Casimir bounds for spins 1/2 and 1 on a centred wheel with 9 spokes

Sites 1…9 have spin s = 1; site 10 has spin s = 1/2. H = Σ J Sᵢ·Sⱼ over 18 bonds:
J = 2 on 1–10, 2–10, 3–10, 4–10, 5–10, 6–10, 7–10, 8–10, 9–10
J = −1 on 1–2, 1–9, 2–3, 3–4, 4–5, 5–6, 6–7, 7–8, 8–9
Bound E₀, the lowest of its 39,366 energies, by splitting H into solvable pieces.

Bounds are rounded outwards (lower ones down, upper ones up). Gaps come from the printed bounds.

If H is a sum of pieces, E₀ is at least the sum of their lowest eigenvalues. S(A) sums the spins on the sites A, so S(A)² = Σ s(s+1) + 2Σ Sᵢ·Sⱼ. Two such spins of sizes a and b, coupled to c (written a ⊗ b → c), have S(A)·S(B) = [c(c+1) − a(a+1) − b(b+1)]/2. Images are under the 18 symmetries generated by (2 9)(3 8)(4 7)(5 6) and (1 2 3 4 5 6 7 8 9).

Minimizing each bond, E₀ ≥ −9×1×1 − 9×2×(1/2)×(1 + 1) = −27. That would need S₁₀·S(1…9) = −9×1 = −9, below its minimum −5.

A star is a site with some of its neighbours. A linear program shares the couplings among stars:
  2 S₁₀·S(1…9) ≥ −2×(1/2)×(9 + 1) = −10
  −S₁·S₂ ≥ −1×1 = −1; likewise S₁·S₉, S₂·S₃, S₃·S₄, S₄·S₅, S₅·S₆, S₆·S₇, S₇·S₈ and S₈·S₉
So E₀ ≥ −10 − 9×1 = −19.

Any state's mean energy bounds E₀ from above. A collinear state with 10 down satisfies every bond and gives −18×1 = −18. In a coupled state Sᵢ acts as gᵢS(A) (projection theorem), with g = 1 at first. Joining A to B adds the energy K times the product S(A)·S(B), where K = Σ J gᵢgⱼ over the bonds between them:
  Align S(1…9) to 9: g = 1/9, inner bonds −9×1×1 = −9.
  S(1…9) with S₁₀, 9 ⊗ 1/2 → 17/2: product (80.75 − 90 − 0.75)/2 = −5, K = 9×2×(1/9) = 2, energy −10.
So E₀ ≤ −9 − 10 = −19, with S = 17/2.

method | certified E₀ | relative gap to −19.000
18 bonds | ≥ −27.000 | 42%
+ 538 stars | ≥ −19.000 | 0
SDP, ⟨O†O⟩ ≥ 0 for O linear in the spins (5 moments, <0.1 s) | ≥ −40.046 | 111%
SDP, O quadratic (75 moments, 0.1 s) | ≥ −19.00001 | <0.001%
collinear | ≤ −18.000 | 5.3%
coupled | ≤ −19.000 | 0

The bounds meet: E₀ = −19 exactly, and the coupled state minimizes every piece of the last split at once.